The scattering length of the potential e^(−2r) (1 + e^(−r))² in the s wave, bounded by its Born series

In the continuum in three dimensions, H = −∇² + g v(r) (ħ = 1, mass ½), with v(r) = e^(−2r) (1 + e^(−r))². At zero energy and ℓ = 0 the radial function R approaches 1 − a/r. How tightly do N Born terms confine a at g = −2.2 and g = 8, and what changes with v multiplied by e^(−r)?

Bounds are rounded outwards (lower ones down, upper ones up), as is the limit on the eigenvalues x, but coefficients in formulas go to the nearest. Percentages, except shares of μ, come from the printed numbers.

Expand r R = Σ(−g)ⁿfₙ from the free solution f₀ = r. Later orders are bounded and solve −fₙ₊₁″ = v fₙ with fₙ₊₁(0) = 0. Then a = m₀g − m₁g² + m₂g³ − …, with mₙ = fₙ₊₁(∞).

v f₀ = r e^(−2r) + 2r e^(−3r) + r e^(−4r)
f₁ = 371/864 − (1/4 + r/4)e^(−2r) − (4/27 + 2r/9)e^(−3r) − (1/32 + r/16)e^(−4r)
m₀ = 371/864 ≈ 0.4293981
m₁ ≈ 0.1385821, m₂ ≈ 0.04947736, m₃ ≈ 0.01792785, m₄ ≈ 0.006513266, m₅ ≈ 0.002367493, m₆ ≈ 0.0008606396

These are moments of a positive measure μ on the eigenvalues x of the Birman–Schwinger kernel K = √v (−∇²)⁻¹ √v, and a = ∫ g dμ/(1 + gx). Here Tr K = 77/144 ≈ 0.53472 and Tr K² = 7047529/50803200 ≈ 0.13872, which exceeds each x², so 0 < x < 1/2.6. For g > −2.6, Jensen's inequality for dμ shows that (371g/864)/(1 + 0.322736g) is below a for repulsion and above it for attraction. For x dμ it gives a ≤ 371g/864 − 0.138582g²/(1 + 0.357026g). For (1 − 2.6x)dμ, whose mean is (m₁ − 2.6m₂)/(m₀ − 2.6m₁) ≈ 0.143895, it gives a ≥ 0.110381g/(1 + 0.143895g) + 0.319017g/(1 + 5g/13). With m₀m₂ − m₁² ≈ 0.0020405, m₀m₃ − m₁m₂ ≈ 0.00084151 and m₁m₃ − m₂² ≈ 0.000036470, the two-point Gauss rule sharpens the first formula to (371g/864 + 0.0385041g²)/(1 + 0.412405g + 0.0178730g²). Decimals are shown rounded, while these formulas, the Born sums and the bounds use unrounded ones. The tables use such rules for N moments, fixing nodes at the ends of the range as needed (Radau, Lobatto), and gaps are relative to a as found by direct integration.

At g = −2.2 the sector has no bound state, since 2.2 < 2.6:
N | Born sum | lower | upper | gap
1 | −0.9447 | −6.15 | −0.94 | 123%
2 | −1.615 | −5.31 | −3.25 | 49%
3 | −2.142 | −4.92 | −4.07 | 20%
4 | −2.562 | −4.59 | −4.2313 | 8.5%
5 | −2.898 | −4.271 | −4.23810 | 0.78%
6 | −3.166 | −4.2403 | −4.2384489 | 0.044%
7 | −3.381 | −4.238495 | −4.23845611 | 0.00092%
Direct integration (uncertified) gives −4.23845630, so the four-term sum misses by 40% and the Gauss rule by 0.17%.

At g = 8 the series diverges, its radius being below m₀/m₁ ≈ 3.099:
N | Born sum | lower | upper | gap
1 | 3.435 | 0.84 | 3.44 | 239%
2 | −5.434 | 0.95 | 1.26 | 29%
3 | 19.90 | 1.036 | 1.136 | 9.2%
4 | −53.53 | 1.0838 | 1.115 | 2.9%
5 | 159.9 | 1.0849 | 1.08794 | 0.28%
6 | −460.7 | 1.087381 | 1.08779 | 0.038%
7 | 1344 | 1.087389 | 1.0874129 | 0.0022%
Direct integration (uncertified) gives 1.0874105, so the upper bound has 88% of the slack at N = 4.

With v multiplied by e^(−r):
v f₀ = r e^(−3r) + 2r e^(−4r) + r e^(−5r)
f₁ = 8239/54000 − (2/27 + r/9)e^(−3r) − (1/16 + r/8)e^(−4r) − (2/125 + r/25)e^(−5r)
m₀ = 8239/54000 ≈ 0.1525741
m₁ ≈ 0.02582096, m₂ ≈ 0.004804841, m₃ ≈ 0.0009063679
Now Tr K = 497/1800 ≈ 0.27611 and Tr K² = 1322849/35280000 ≈ 0.037496, so 0 < x < 1/5.1. For g > −5.1, 0.0307795g/(1 + 0.0630184g) + 0.121795g/(1 + 10g/51) ≤ a ≤ 8239g/54000 − 0.0258210g²/(1 + 0.186083g). At g = −2.2 that is −0.5499 ≤ a ≤ −0.54726, around the integrated −0.548160, a gap of 0.48% instead of 20%. The Gauss rule (8239g/54000 + 0.00687363g²)/(1 + 0.214287g + 0.00477308g²) gives a ≤ −0.548143. Numerically, the largest x is 1/5.286 instead of 1/2.751, and its share of μ 88% instead of 87%.